A trapped particle with a non-parabolic dispersion

(a) A particle in three dimensions has the energy K + 4r², with ħ = 1 and K = 2p³, where p is the size of its momentum. Enclose its lowest level, written 4E₀.
(b) Enclose its lowest level with angular momentum ℓ = 1, written 4E₀. The rest is as in (a).
(c) Enclose its lowest level with angular momentum ℓ = 2, written 4E₀. The rest is as in (a).

Bounds are rounded outwards (lower ones down, upper ones up). Gaps and percentages come from the rounded numbers as printed.

(a) In momentum space the trap acts as the kinetic energy and K as the potential. Renaming p as r and dividing by 4 gives H = −∇² + V. Here V = r³/2. The ground state has no node, so work among radial states. Here ∇²ψ = ψ″ + 2ψ′/r, with weight r².

For real W(r), integrating ‖ψ′ + Wψ‖² by parts gives H = A†A + U, with A = d/dr + W and U = V + div W − W², where div W = W′ + 2W/r (it is enough to treat ψ that vanish near r = 0). As A†A ≥ 0, E₀ ≥ inf U, and a number lies under U if the difference can be written with no negative term.

With W = ar, U = r³/2 − a²r² + 3a, and inf U is largest near a = 0.967. For W = r,
  div W = 3 and W² = r²
  U = r³/2 − r² + 3
  U − 65/27 = r³/2 − r² + 16/27 = (r − 4/3)²(r/2 + 1/3) ≥ 0
so E₀ ≥ 65/27 > 2.407.

Upper bound. The mean energy of any trial state is at least E₀. The state ψ = e^(−a²r²/2) has ⟨rⁿ⁺²⟩/⟨rⁿ⟩ = (n + 3)/(2a²) and ⟨r⟩ = 2/(√π·a), and kinetic energy 3a²/2. So ⟨H⟩ = 3a²/2 + 2/(√π·a³), which has a minimum near a = 1.02, and a = 26/25 gives E₀ ≤ 1014/625 + 15625/(8788√π) < 2.626.

So 2.407 ≤ E₀ ≤ 2.626, a gap of 8.4% of the zero-point energy. Numerically (uncertified) E₀ ≈ 2.6150. On the same scale the lower bound misses it by 8.0%, and the upper by 0.42%.

(b) Here V = r³/2. Writing ψ = rYf(r), with Y a spherical harmonic, makes f a radial function in 5 dimensions, with ∇²f = f″ + 4f′/r and weight r⁴.

For real W(r), integrating ‖f′ + Wf‖² by parts gives H = A†A + U, with A = d/dr + W and U = V + div W − W², where div W = W′ + 4W/r (it is enough to treat f that vanish near r = 0).

With W = ar, U = r³/2 − a²r² + 5a, and inf U is largest near a = 1.07. For W = 11r/10,
  div W = 11/2 and W² = 121r²/100
  U = r³/2 − 121r²/100 + 11/2
  U − 111/25 = r³/2 − 121r²/100 + 53/50 = (r − 8/5)²(r/2 + 19/52) + (8/325)(r − 9/4)² ≥ 0
so E₀ ≥ 111/25 = 4.44.

With W = kr + b + a/r, U = r³/2 − k²r² − 2bkr − 2ak − b² + 5k + (4b − 2ab)/r + (3a − a²)/r², and inf U is largest near a = 0.343, b = −0.731 and k = 1.43. For W = 43r/30 − 11/15 + 1/(3r),
  div W = 43/6 − 44/(15r) + 1/r² and W² = 1849r²/900 − 473r/225 + 112/75 − 22/(45r) + 1/(9r²)
  U = r³/2 − 1849r²/900 + 473r/225 + 851/150 − 22/(9r) + 8/(9r²)
  r²(U − 231/50) = r⁵/2 − 1849r⁴/900 + 473r³/225 + 79r²/75 − 22r/9 + 8/9 = (r − 3/4)²[(r − 9/5)²(r/2 + 3200/6561) + 2567r²/328050 + 79r/583200] + 427r²/129600 + 779r/345600 ≥ 0
so E₀ ≥ 231/50 = 4.62.

Upper bound. The state f = e^(−a²r²/2) has ⟨rⁿ⁺²⟩/⟨rⁿ⟩ = (n + 5)/(2a²) and ⟨r⟩ = 8/(3√π·a), and kinetic energy 5a²/2. So ⟨H⟩ = 5a²/2 + 4/(√π·a³), which has a minimum near a = 1.06, and a = 13/12 gives E₀ ≤ 845/288 + 6912/(2197√π) < 4.710.

So 4.620 ≤ E₀ ≤ 4.710, a gap of 1.9% of the height above the bottom of the well. Numerically (uncertified) E₀ ≈ 4.6925. On the same scale the lower bounds 4.440 and 4.620 miss it by 5.4% and 1.5%, and the upper by 0.37%.

(c) Here V = r³/2. Writing ψ = r²Yf(r), with Y a spherical harmonic, makes f a radial function in 7 dimensions, with ∇²f = f″ + 6f′/r and weight r⁶.

For real W(r), integrating ‖f′ + Wf‖² by parts gives H = A†A + U, with A = d/dr + W and U = V + div W − W², where div W = W′ + 6W/r (it is enough to treat f that vanish near r = 0).

With W = ar, U = r³/2 − a²r² + 7a, and inf U is largest near a = 1.15. For W = 7r/6,
  div W = 49/6 and W² = 49r²/36
  U = r³/2 − 49r²/36 + 49/6
  U − 20/3 = r³/2 − 49r²/36 + 3/2 = (r − 9/5)²(r/2 + 67/180) + (1/15)(r − 21/10)² ≥ 0
so E₀ ≥ 20/3 > 6.666.

Upper bound. The state f = e^(−a²r²/2) has ⟨rⁿ⁺²⟩/⟨rⁿ⟩ = (n + 7)/(2a²) and ⟨r⟩ = 16/(5√π·a), and kinetic energy 7a²/2. So ⟨H⟩ = 7a²/2 + 32/(5√π·a³), which has a minimum near a = 1.09, and a = 11/10 gives E₀ ≤ 847/200 + 6400/(1331√π) < 6.948.

So 6.666 ≤ E₀ ≤ 6.948, a gap of 4.1% of the height above the bottom of the well. Numerically (uncertified) E₀ ≈ 6.9337. On the same scale the lower bound misses it by 3.9%, and the upper by 0.21%.